Bounds from concavity in the spinless t–V model on the chain with third-neighbour bonds at n = 1/2

Spinless fermions move on an infinite one-dimensional lattice. The bonds are of two types:
  α (first neighbours): j–(j+1), with t = 1, V = 1
  β (third neighbours): j–(j+3), with t = 0.25, V = 0.25
Each site has four bonds.

  H = Σ_bonds [−t T_ij + V q_i q_j],

with T_ij = c†_i c_j + h.c. and q_i = n_i − ½. There are n = 1/2 fermions per site, and e is the ground-state energy per site. Let x = 0.25 be the hopping on the β bonds. What do energy bounds at other values of x prove about w = ⟨∂H/∂x⟩ per site, in any ground state at x = 0.25?

Bounds on e and w are rounded outwards (lower ones down, upper ones up). Gaps come from the printed numbers.

Here w = −⟨T_ij on β bonds⟩, averaged over equivalent terms. The ground state at x = 0.25 is a trial state at any other x, so e(x) ≤ e(0.25) + (x − 0.25)w. A lower bound at a larger x therefore limits w from below, and one at a smaller x from above.

Lower bounds come from Anderson's argument. In a symmetry-averaged state equivalent terms have equal means, so one cell of H has the same mean as any cluster operator h with the same total coefficient for each type of term. That mean is at least the lowest level of h over all particle numbers. The coefficients are optimized on the sites 0 1 2 3 4 5, and then on 0 1 2 3 4 5 6 7 8 9 10 11 12, there with T_ij and q_i q_j allowed on further pairs, in 4 s a point. Upper bounds are from matrix-product states of bond dimension up to 56. The gap between the two is given relative to the energy that the upper bound gains over uncorrelated sites, filled at random. These have energy 0.

At x = 0.25, with sites numbered from 1 as listed, the coefficients on six sites round to
  h = −0.185(T_12 + T_56)/2 − 0.472(T_23 + T_45)/2 − 0.343 T_34 − 0.136(T_14 + T_36)/2 − 0.114 T_25 − 0.188(q_1 q_2 + q_5 q_6)/2 + 0.609(q_2 q_3 + q_4 q_5)/2 + 0.579 q_3 q_4 + 0.251(q_1 q_4 + q_3 q_6)/2 − 0.001 q_2 q_5.
With 0, 1, 2, … fermions the lowest levels are about 0.31, −0.62, −0.723, −0.731, −0.723, −0.62, 0.31. The proved minimum gives e ≥ −0.7306. A separate certificate, not shown, has less rounded coefficients, and its own minimum over all particle numbers gives −0.7302.

At x = 0.5, the coefficients on six sites round to
  h = −0.24(T_12 + T_56)/2 − 0.49(T_23 + T_45)/2 − 0.27 T_34 − 0.28(T_14 + T_36)/2 − 0.22 T_25 + 0.12(q_1 q_2 + q_5 q_6)/2 + 0.47(q_2 q_3 + q_4 q_5)/2 + 0.41 q_3 q_4 + 0.2(q_1 q_4 + q_3 q_6)/2 + 0.05 q_2 q_5.
The levels are about 0.31, −0.52, −0.68, −0.760, −0.68, −0.52, 0.31. The proved minimum gives e ≥ −0.7596. A separate certificate with less rounded coefficients gives −0.7587.

The table's other lower bounds, including all those on 13 sites, come from separate certificates that are not shown. Unless stated otherwise, what follows uses the better lower bound in each row.
x | lower bound, 6 sites | lower bound, 13 sites | upper bound | gap
0 | −0.8031 | −0.7653 | – | –
0.0625 | −0.7837 | −0.7525 | – | –
0.125 | −0.7648 | −0.7402 | −0.7342 | 0.82%
0.1875 | −0.7465 | −0.7286 | – | –
0.25 | −0.7302 | −0.7181 | −0.7138 | 0.60%
0.375 | −0.7301 | −0.7039 | – | –
0.5 | −0.7587 | −0.7051 | −0.7024 | 0.38%
0.75 | −0.8810 | −0.7587 | – | –
1 | −1.0862 | −0.8702 | – | –

The chords from x = 0.25 are:
  to 0: w ≤ (−0.7138 + 0.7653)/0.25 ≤ 0.206
  to 0.0625: w ≤ (−0.7138 + 0.7525)/0.1875 ≤ 0.207
  to 0.125: w ≤ (−0.7138 + 0.7402)/0.125 ≤ 0.212
  to 0.1875: w ≤ (−0.7138 + 0.7286)/0.0625 ≤ 0.237
  to 0.375: w ≥ (−0.7039 + 0.7138)/0.125 ≥ 0.079
  to 0.5: w ≥ (−0.7051 + 0.7138)/0.25 ≥ 0.034
  to 0.75: w ≥ (−0.7587 + 0.7138)/0.5 ≥ −0.090
  to 1: w ≥ (−0.8702 + 0.7138)/0.75 ≥ −0.209
So 0.079 ≤ w ≤ 0.206, from x = 0.375 and 0. The trial state has 0.140 (uncertified). With six sites the range is −0.131 to 0.358. The short chord to 0.1875 is not the best, and over so small a step the gap 0.0043 amounts to 0.069 in w.

At x = 0.125 the best chords go to 0.25 and 0: w ≥ (−0.7181 + 0.7342)/0.125 ≥ 0.128 and w ≤ (−0.7342 + 0.7653)/0.125 ≤ 0.249, against 0.178 in the trial state.
At x = 0.5 the best chords go to 0.75 and 0.375: w ≥ (−0.7587 + 0.7024)/0.25 ≥ −0.226 and w ≤ (−0.7024 + 0.7039)/0.125 ≤ 0.012, against −0.062 in the trial state.
Thus w falls by at least 0.116 from x = 0.125 to 0.5. Concavity also fills in the table: e(0.3125) is at least the average of −0.7181 and −0.7039, so at least −0.7110, and at most −0.7138 + 0.0625 × (0.206) ≤ −0.7009.